Weighted cluster bounds for the extended Hubbard model on the square-hexagon-dodecagon lattice at n = 1/2

Spin-½ electrons move on an infinite two-dimensional lattice with sites A, B, C, D, E, F, G, L, M, O, Q and R in each cell. Each cell's bonds, with the far end's cell offset in brackets, are of three types:
  α: A–B, C–D, E–F, G–L, M–O, Q–R
  β: A–R, B–C, D–E, F–G, L–M, O–Q
  γ: A–F(1,0), R–G(1,0), B–M(0,1), C–L(0,1), O–E(1,−1), Q–D(1,−1)
Each site has three bonds.

  H = Σ_bonds [−t T_ij + V n_i n_j] + Σ_sites U d_i,

with T_ij = Σ_σ (c†_iσ c_jσ + h.c.), n_i = n_i↑ + n_i↓ and d_i = n_i↑ n_i↓. Here t = 1, V = 0.5 and U = 1. There are n = 1/2 electrons per site, or 6 per cell, and e is the ground-state energy per site. How well do clusters of 2 to 8 sites bound e from below?

Bounds are rounded outwards (lower ones down, upper ones up), and levels are rounded down unless marked “about”. Unless stated otherwise, gaps and percentages come from the printed numbers.

Single bonds. Sharing each site's terms equally among its bonds writes H − μ Σ n_i, with μ = −2, as a sum of two-site operators h.
  α, 6 per cell: h = −T_12 + 0.5 n_1 n_2 + (1/3)(d_1 + d_2) + (2/3)(n_1 + n_2). With N = 0 to 4 electrons the lowest levels are 0, −1/3, 1.75 − (1/12)√577 ≥ −0.2518, 7/3 and 16/3.
  β, 6 per cell: the same h as α.
  γ, 6 per cell: the same h as α.
A cell has ⟨Σ n_i⟩ = 6, so e ≥ [6 × (−0.3334) + 6 × (−0.3334) + 6 × (−0.3334) − 2 × 6]/12 = −1.5001.

Upper bounds come from trial states. Uncorrelated sites, filled at random so as to minimize just the on-site terms, have energy 0.1875. A Hartree–Fock state with no appreciable local spins and about equal densities on all sites gives e ≤ −0.9604. Separate strips holding 17/18 of the bonds, in matrix-product states of bond dimension 50, give e ≤ −0.9229. A gap is the distance from a lower bound to −0.9604, relative to the energy 0.1875 + 0.9604 = 1.1479 gained over the uncorrelated sites.

Anderson's clusters. Averaging a ground state over the lattice's symmetries keeps its energy and gives equivalent terms equal means. All sites are equivalent. So if a cluster operator h has the same total coefficient, for each type of term, as one cell of H − μ Σ n_i, then 12e − 6μ = ⟨h⟩, which is at least the lowest level λ of h over all sectors of particle number and Sᶻ. Each bound has its own best μ, and a cluster's means refer to a mixture of the lowest states of h with the right density. Several clusters (I, II, …) may share h, and then their λ add. In equal sharing, each of them counts once for every symmetric copy that it has per cell. The table gives the lower bound on e when each total is shared equally, and when the shares are optimized. Sites are named by position, so B10 is site B of cell (1,0).
row | sites | shape | bonds | largest sector | equal weights | optimized | gap | seconds
(a) | A00 R00 F10; A00 B00 M01 | path; path | 1β 1γ; 1α 1γ | 9 | −1.5007 | −1.3681 | 36% | 0.1
(b) | A00 B00 C00 M01 | star | 1α 1β 1γ | 36 | −1.5287 | −1.3452 | 34% | 0.1
(c) | A00 B00 C00 L01 M01 | 4-ring, one dangling site | 1α 2β 2γ | 100 | −1.2490 | −1.1714 | 18% | 0.2
(d) | A00 B00 C00 L01 M01 O01 | 4-ring, two dangling sites | 2α 2β 2γ | 400 | −1.1411 | −1.0934 | 12% | 0.4
(e) | A00 B00 C00 M01 O01 E10 F10 | 6-ring, one dangling site | 3α 1β 3γ | 1225 | −1.3103 | −1.1239 | 14% | 2
(f) | A00 B00 C00 D00 G01 L01 M01 | 4-ring, three dangling sites | 3α 2β 2γ | 1225 | −1.1009 | −1.0511 | 7.9% | 2
(g) | A00 B00 C00 L01 M01 O01 E10 F10 | 4-ring, 6-ring | 3α 2β 4γ | 4900 | −1.1149 | −1.0616 | 8.8% | 11
(h) | A00 B00 C00 D00 G01 L01 M01 O01 | 4-ring, four dangling sites | 4α 2β 2γ | 4900 | −1.0790 | −1.0298 | 6.0% | 4
With equal weights (b), (e) and (g) each lose to some smaller cluster. Optimized, (f) with 7 sites beats every equal-weight row. At equal size, optimized (h) beats (g) despite having fewer bonds.

Number the sites as listed, from 1. Row (a) has bonds β 12, γ 13 in I and α 12, γ 23 in II. Its optimized weights, at μ = −2.18, round to
  h on I = −6 T_12 − 3 T_13 + 3.58 d_1 + 0.88 d_2 + 1.54 d_3 + 3 n_1 n_2 + 1.5 n_1 n_3 + 6.67 n_1 + 4.6 n_2 + 1.81 n_3.
  h on II = −6 T_12 − 3 T_23 + 0.88 d_1 + 3.58 d_2 + 1.54 d_3 + 3 n_1 n_2 + 1.5 n_2 n_3 + 4.61 n_1 + 6.66 n_2 + 1.81 n_3.
With 0, 1, 2, … electrons the lowest levels are about 0.00, −1.665, −1.671, 2.55, 7.41, 27.22, 50.16 on I; 0.00, −1.666, −1.670, 2.56, 7.42, 27.23, 50.16 on II. The proved minima give e ≥ [−1.6707 − 1.6704 − 2.18 × 6]/12 ≥ −1.3685. A separate certificate, not shown, has less rounded coefficients, and its own minima over all particle numbers give −1.3681.

Row (c) has bonds α 12, β 23 45, γ 25 34. Its optimized weights, at μ = −0.37, round to
  h = −6 T_12 − 3.61 T_23 − 2.39 T_45 − 3.61 T_25 − 2.39 T_34 − 0.79 d_1 + 8.72 d_2 + 1.91 d_3 + 0.25 d_4 + 1.91 d_5 + 3 n_1 n_2 + 3.07 n_2 n_3 − 0.07 n_4 n_5 + 3.07 n_2 n_5 − 0.07 n_3 n_4 + 2.07 n_1 + 2.79 n_2 − 0.87 n_3 + 1.31 n_4 − 0.86 n_5.
The levels are about 0.00, −6.88, −11.833, −11.840, −11.68, −10.66, −9.00, −4.66, −0.19, 24.60, 56.88. The proved minimum gives e ≥ [−11.8398 − 0.37 × 6]/12 ≥ −1.1717. A separate certificate with less rounded coefficients gives −1.1714.

Row (d) has bonds α 12 56, β 23 45, γ 25 34. Its optimized weights, at μ = −0.53, round to
  h = −6(T_12 + T_56)/2 − 6(T_23 + T_45)/2 − 4.16 T_25 − 1.84 T_34 − 1.41(d_1 + d_6)/2 + 9.83(d_2 + d_5)/2 + 3.58(d_3 + d_4)/2 + 3(n_1 n_2 + n_5 n_6)/2 + 3(n_2 n_3 + n_4 n_5)/2 + 2.44 n_2 n_5 + 0.56 n_3 n_4 + 1.9(n_1 + n_6)/2 + 4.45(n_2 + n_5)/2 + 0.01(n_3 + n_4)/2.
The levels are about 0.00, −5.65, −9.932, −9.941, −9.951, −9.46, −8.90, −5.55, −1.37, 7.03, 17.51, 37.51, 60.72. The proved minimum gives e ≥ [−9.9506 − 0.53 × 6]/12 ≥ −1.0943. A separate certificate with less rounded coefficients gives −1.0934.

Row (h) has bonds α 12 34 56 78, β 23 67, γ 27 36. In its certificate, at μ = −0.61, h is the sum over rows of the coefficient times the average of the operators.
operators | equal share | mean at equal shares (uncertified) | optimized coefficient, rounded
d_i, total 12:
  d_1, d_4, d_5, d_8 | 1/2 | 0.004 | −0.9
  d_2, d_3, d_6, d_7 | 1/2 | 0.08 | 12.9
n_i, total 7.32:
  n_1, n_4, n_5, n_8 | 1/2 | 0.41 | 1.43
  n_2, n_3, n_6, n_7 | 1/2 | 0.59 | 5.89
The terms that leave no choice add −6(T_12 + T_34 + T_56 + T_78)/4 − 6(T_23 + T_67)/2 − 6(T_27 + T_36)/2 + 3(n_1 n_2 + n_3 n_4 + n_5 n_6 + n_7 n_8)/4 + 3(n_2 n_3 + n_6 n_7)/2 + 3(n_2 n_7 + n_3 n_6)/2.
The levels are about 0.00, −4.95, −8.676, −8.695, −8.697, −8.684, −8.673, −8.28, −7.96, −6.46, −4.89, 1.14, 8.32, 17.21, 27.40, 44.31, 62.64. The proved minimum gives e ≥ [−8.6969 − 0.61 × 6]/12 ≥ −1.0298. Equal weights let ⟨n_2⟩ exceed ⟨n_1⟩ by 0.18, and the optimum brings both to about 0.50.

Reweighting (h) gains 0.0492, or 41% of its gap at equal weights. By the unrounded bounds of separate runs, reweighting only d_i gives 81% of that gain and only n_i gives 50%.

The gap 0.0694 of (h) splits among the terms of H by the difference of their uncertified means:
term | coefficient per site | mean in the bound | in the best trial state | part of the gap
T_ij on α bonds | −0.5 | 0.7060 | 0.5718 | 0.0671
T_ij on β bonds | −0.5 | 0.8448 | 0.8946 | −0.0249
T_ij on γ bonds | −0.5 | 0.8448 | 0.8399 | 0.0025
d_i | 1 | 0.0508 | 0.0625 | 0.0117
n_i n_j on α bonds | 0.25 | 0.1654 | 0.2091 | 0.0109
n_i n_j on β bonds | 0.25 | 0.1518 | 0.1500 | −0.0005
n_i n_j on γ bonds | 0.25 | 0.1518 | 0.1618 | 0.0025
These approximate parts add up to 0.0693.

Result: −1.0298 ≤ e ≤ −0.9604, a gap of 6.0%. The lower bound comes from row (h), as worked above.